A ±J spin glass on the square lattice, repeating every 16 sites

The infinite square lattice consists of the integer points (x, y), with metric R² = x² + y². Spins σ = ±1 have H = −Σ J σσ′, with bonds on the pairs at R² = 1. The couplings have periods (4,0) and (0,4). Counting x from 0 along each row, the rows y = 0 to 3 of a cell are abcd, efgh, ijkl, mnop. Two letters name a bond, which may cross into the next cell. Unless listed, J = 1.

Sample 1: J = −1 on ad, cg, dp, ef, fg, hl, mn, op.
Sample 2: J = −1 on ab, bc, cd, cg, dh, ef, ei, gk, ko, mn, mp, no.
Sample 3: J = −1 on ab, ae, dh, dp, ef, fj, hl, mp.
Sample 4: J = −1 on ad, bf, co, dp, fg, il, im, ko.

Bound each sample's ground-state energy per cell, E₀, over all configurations of the infinite lattice.

Per cell, E = −S + 2W, where S is the sum of the strengths |J|, and W is that sum over the broken (positive) terms. A loop with a negative product of J is frustrated: it must break a bond. If such loops are weighted so that those through each term add to at most its strength, their total weight is at most W. Those tried here repeat no letter, and loops must close in the infinite lattice.

Sample 1 has S = 32. Its shortest candidates have 4 terms (abfe, abnm, adhe, cdhg, efji, ehli, fgkj, ghlk, ijnm, klpo), and the best weights give W ≥ 6.
The certificate puts weight 1 on abfe, cdhg, ehli, fgkj, ijnm, klpo. So E₀ ≥ −32 + 2·6 = −20.
Setting σ = +1 only on d, g, h breaks cd, ef, eh, gk, mn, op, so W = 6 and E₀ = −20. A ground state can break terms with spare strength only at zero density, and here these are ad, am, bc, bn, co, dp, mp, no.

Sample 2 has S = 32. Its shortest candidates have 4 terms (adhe, adpm, cdhg, cdpo, ehli, fgkj, ghlk, ijnm, ilpm, klpo), and the best weights give W ≥ 6.
The certificate puts weight 1 on adpm, cdhg, ehli, fgkj, ijnm, klpo. So E₀ ≥ −32 + 2·6 = −20.
Setting σ = −1 only on a, c, e, g, h, m, o breaks ad, cg, fg, hl, im, op, so W = 6 and E₀ = −20. Strength is spare on ab, ae, bc, bf, bn, co, ef, no.

Sample 3 has S = 32. Its shortest candidates have 4 terms (abfe, abnm, cdhg, cdpo, ehli, fgkj, ghlk, ilpm), and the best weights give W ≥ 4.
The certificate puts weight 1 on abfe, cdpo, ghlk, ilpm. So E₀ ≥ −32 + 2·4 = −24.
Setting σ = −1 only on a, b, c, f, g, h, and reversing all spins with each step of (4,0) or (0,4), breaks ab, cd, gk, il, so W = 4 and E₀ = −24. Strength is spare on ad, am, bc, bn, cg, dh, eh, ei, fg, fj, ij, jk, jn, ko, mn, no.

Sample 4 has S = 32. Its shortest candidates have 4 terms (abfe, adhe, bcon, ehli, fgkj, ijnm, jkon, klpo), and the best weights give W ≥ 6.
The certificate puts weight 1 on abfe, bcon, ehli, fgkj, ijnm, klpo. So E₀ ≥ −32 + 2·6 = −20.
Setting σ = −1 only on a, b, l, m, n, o, p breaks ae, bc, fg, hl, jn, kl, so W = 6 and E₀ = −20. Strength is spare on ad, am, cd, cg, dh, dp, gh, mp.

All this took 0.2 s, with the cell's loops already listed.